The ground-state spin of Fe₁₁ as an 11-site fragment of the face-centred cubic lattice

All 11 sites are Fe³⁺ (s = 5/2). H = Σ J Sᵢ·Sⱼ over 24 bonds (model values, cm⁻¹):
J = 10 on the path 4–5–…–8, 1–2, 1–3, 1–4, 1–5, 2–3, 2–4, 2–6, 3–5, 3–6, 4–6, 6–8, 6–9, 6–10, 7–9, 7–11, 8–10, 8–11, 9–10, 9–11, 10–11
Without diagonalizing, which total spin from 1/2 to 55/2 has the least energy E(S)? M is the total Sᶻ.

Bounds are rounded outwards (lower ones down, upper ones up). Differences and the percentage come from the printed bounds.

Lieb–Mattis fails on the loop 1–2–3–1, with its 3 antiferromagnetic bonds. A best collinear state turns 3, 4, 8, 9 down and frustrates 1–2, 1–5, 2–6, 5–6, 6–7, 6–10, 7–11, 10–11, for an energy −1500 + 2×500 = −500 and |M| = 15/2. Others tie with it at |M| = 5/2 and 25/2.

S(A) sums the spins on the sites A, and a ⊗ b → c gives the sizes of two spins and of their sum. In a coupled state Sᵢ acts as gᵢS(A) (projection theorem), with g = 1 at first. Joining A to B adds the energy K times the product S(A)·S(B), where K = Σ J gᵢgⱼ over the bonds between them:
  Align S(2,5) to 5: g = 1/2.
  Align S(3,4) to 5: g = 1/2.
  Align S(7,10) to 5: g = 1/2.
  Align S(8,9) to 5: g = 1/2.
  S(2,5) with S(3,4), 5 ⊗ 5 → 5: product (30 − 30 − 30)/2 = −15, K = 4×10×(1/2)×(1/2) = 10, energy −150; g scales by 1/2 and 1/2.
  S(7,10) with S(8,9), 5 ⊗ 5 → 5: product (30 − 30 − 30)/2 = −15, K = 4×10×(1/2)×(1/2) = 10, energy −150; g scales by 1/2 and 1/2.
  S(7,8,9,10) with S₁₁, 5 ⊗ 5/2 → 5/2: product (8.75 − 30 − 8.75)/2 = −15, K = 4×10×(1/4) = 10, energy −150; g scales by (30 − 15)/8.75 = 12/7 and −5/7.
  S₁ with S(2,3,4,5), 5/2 ⊗ 5 → 5/2: product (8.75 − 8.75 − 30)/2 = −15, K = 4×10×(1/4) = 10, energy −150; g scales by (8.75 − 15)/8.75 = −5/7 and 12/7.
  S(1…5) with S(7…11), 5/2 ⊗ 5/2 → 5: product (30 − 8.75 − 8.75)/2 = 6.25, K = 0, energy 0; g scales by 1/2 and 1/2.
  S(1…5,7…11) with S₆, 5 ⊗ 5/2 → 5/2: product (8.75 − 30 − 8.75)/2 = −15, K = 8×10×(3/14) = 120/7, energy −1800/7.
So min E ≤ −4×150 − 1800/7 = −6000/7, with S = 5/2. A matrix-product state certifies E(5/2) ≤ −865.73. Any sector with a lower bound above that is out.

Split H − 50M into solvable pieces and their symmetry images, whose minima add up to a lower bound. M′ is a piece's own M:
  2.5 S(1,2,3)² − 12.5M′ is least at spin 3/2: 2.5×3.75 − 12.5×(3/2) = −9.375 [8 images]
  2.5 S(2,3,6)² − 12.5M′ is least at spin 3/2: 2.5×3.75 − 12.5×(3/2) = −9.375 [8 images]
Bonds in several pieces get their full J: 2×5 = 10 on 1–2, 2–3, 2–6 (and bonds equivalent by symmetry). The pieces' fields total 4×12.5 = 50 on 1…5, 7…11; 8×12.5 = 100 on 6. The field in excess on single spins costs at most 50×(5/2) = 125. Subtract the squares' s(s+1) terms, 1050. The sum is −8×9.375 − 8×9.375 − 125 − 1050 = −1325, so at M = S, E(S) ≥ −1325 + 50S. That reaches −865.73 at S ≈ 9.19, and excludes S ≥ 19/2.

A moment bound minimizes ⟨H⟩ requiring only ⟨O†O⟩ ≥ 0 for spin polynomials O of a given degree (at degree 3, scalars and vectors on connected sites), and that S² acts as S(S+1) in the moments used. Optimality adds two facts about a sector's lowest state: ⟨[H, Sᵢ·Sⱼ×Sₖ]⟩ = 0, and ⟨[O, [H, O]]⟩ ≥ 0 for O = Σ c Sᵢ·Sⱼ. Certified bounds on E(S) (costs are for S = 5/2), with a dash where one wasn't run:
S | multiplets | degree 1 (8 moments, <0.1 s) ≥ | degree 2 (99, <0.1 s) ≥ | + optimality (99, 0.2 s) ≥ | + degree 3 (435, 0.6 s) ≥ | trial ≤
1/2 | 727,650 | −1039.06 | −865.17 | – | – | −864.34
3/2 | 1,394,855 | −1047.40 | −868.48 | −868.36 | −867.59 | −864.89
5/2 | 1,949,156 | −1050.01 | −866.58 | −866.46 | −865.74 | −865.73
7/2 | 2,352,680 | −1047.45 | −859.58 | −859.48 | −858.82 | −856.20
9/2 | 2,586,220 | −1039.84 | −847.53 | – | – | –
11/2 | 2,650,165 | −1027.19 | −830.43 | – | – | –
13/2 | 2,562,406 | −1009.52 | −808.29 | – | – | –
15/2 | 2,353,890 | −986.85 | −781.11 | – | – | –
17/2 | 2,062,830 | −959.16 | −748.90 | – | – | –
The spins not listed are already excluded.

Degree 1 removes none; degree 2 removes S = 1/2 and 7/2 to 17/2; optimality removes none; degree 3 removes none. E(5/2) is enclosed to 0.01 cm⁻¹ (0.0012% of 865.73). The bounds don't decide between S = 3/2 and 5/2. The trial energy for S = 3/2 is 0.84 cm⁻¹ above that for 5/2, and E(3/2) is enclosed to 2.7.

Uncertified mean ⟨Sᶻᵢ⟩ at M = S = 5/2 in the last relaxation (trial state in brackets): −1.71 (−1.71) on {1,11}, 0.96 (0.96) on {2,3,4,5,7,8,9,10}, −1.79 (−1.79) on {6}. Over all sites they add up to M, apart from rounding.